A renormalized lower bound for the spin-½ XXZ chain with a field along x

Each site n ∈ ℤ has a spin Sₙ of length ½ (ħ = 1), and

H = Σₙ [SˣₙSˣₙ₊₁ + SʸₙSʸₙ₊₁ + 2 SᶻₙSᶻₙ₊₁ − 0.25 Sˣₙ].

Bound the ground-state energy per site, e, by consistent marginals that a matrix-product tensor compresses.

Bounds are rounded outwards (lower ones down, upper ones up). Gaps come from the printed numbers.

Turning every second spin by π about x makes the summand SˣₙSˣₙ₊₁ − SʸₙSʸₙ₊₁ − 2 SᶻₙSᶻₙ₊₁ − 0.25 Sˣₙ, and all below is in that frame. Take the matrix-product state with A(↑) = [[1, 10], [−10, 1]] and A(↓) = [[20, 0], [0, 0]]. On the entries 11, 12, 22 of a symmetric M, its transfer map M → ΣAMAᵀ is [[401, 20, 100], [−10, −99, 10], [100, −20, 1]], with leading eigenvalue 424.40. Contracting with the left and right fixed points [[0.808, 0.012], [0.012, 0.192]] and [[0.808, −0.012], [−0.012, 0.192]] (shown rounded) gives ⟨SˣₙSˣₙ₊₁⟩ = −0.10396, ⟨SʸₙSʸₙ₊₁⟩ = 0.10549, ⟨SᶻₙSᶻₙ₊₁⟩ = 0.19868 and ⟨Sˣₙ⟩ = 0.03161, so e ≤ −0.6147. Bond dimension χ = 48 gives e ≤ −0.62057. The best product state found has −0.50521, which puts the correlation energy at about 0.11536. Gaps to −0.62057, in brackets below, are fractions of that.

Minimizing the energy over density matrices of a window whose left and right marginals agree gives e ≥ −1.00001 on 2 sites (329%), −0.688 on 3 (58%), −0.684 on 4 (55%), −0.646 on 5 (22%), −0.644 on 6 (20%) and −0.633 on 7 (11%), the last in 3 s.

Beyond six sites, keep only ω = (1⊗W⊗1)ρ(1⊗W⊗1)ᵀ, of side 4χ², where W sends the inner spins to the product of their matrices: ↑↑ → [[−99, 20], [−20, −99]], ↑↓ → [[20, 0], [−200, 0]], ↓↑ → [[20, 200], [0, 0]], ↓↓ → [[400, 0], [0, 0]], and so on. If R and L multiply in one more spin's matrix on the right and on the left, the next length's ω′ ⪰ 0 has tr_right ω′ = (1⊗R)ω(1⊗R)ᵀ and tr_left ω′ = (L⊗1)ω(L⊗1)ᵀ. The state is also averaged over the rotation by π about x, which the six-site ρ must respect. The true state meets all these conditions whatever the tensor, so each entry below is a lower bound on e. A column ends when it stalls, closes the gap or reaches a preset length.

sites | side of ρ | the tensor above | a χ = 3 tensor with energy −0.6195 | a χ = 4 tensor with energy −0.62023
8 | 256 | −0.632 (9.9%), 0.2 s | −0.631 (9.0%), 0.5 s | −0.631 (9.0%), 3 s
12 | 4096 | −0.6294 (7.7%), 0.3 s | −0.6245 (3.4%), 1 s | −0.6241 (3.1%), 10 s
16 | 65536 | −0.6293 (7.6%), 0.4 s | −0.6230 (2.1%), 2 s | −0.6224 (1.6%), 17 s
24 | 2²⁴ | not run | −0.6225 (1.7%), 4 s | −0.62155 (0.85%), 32 s
32 | 2³² | not run | −0.6224 (1.6%), 6 s | not run

Compression leaves a gap of 0.00098 at best in this table, 13 times smaller than the 0.01243 of seven full sites. A random χ = 2 tensor gives −0.632 (9.9%) on 12 sites. Altogether −0.62155 ≤ e ≤ −0.62057. The lower bound comes from the table's entry for 24 sites and χ = 4, and the upper from the state with χ = 48, by separate certificates that are not printed.

uncertified mean, in the turned frame | optimum on 24 sites, χ = 4 | a trial state of large χ
SˣₙSˣₙ₊₁ | −0.1099 | −0.1076
SʸₙSʸₙ₊₁ | 0.1112 | 0.1089
SᶻₙSᶻₙ₊₁ | 0.1969 | 0.1987
Sˣₙ | 0.0265 | 0.0269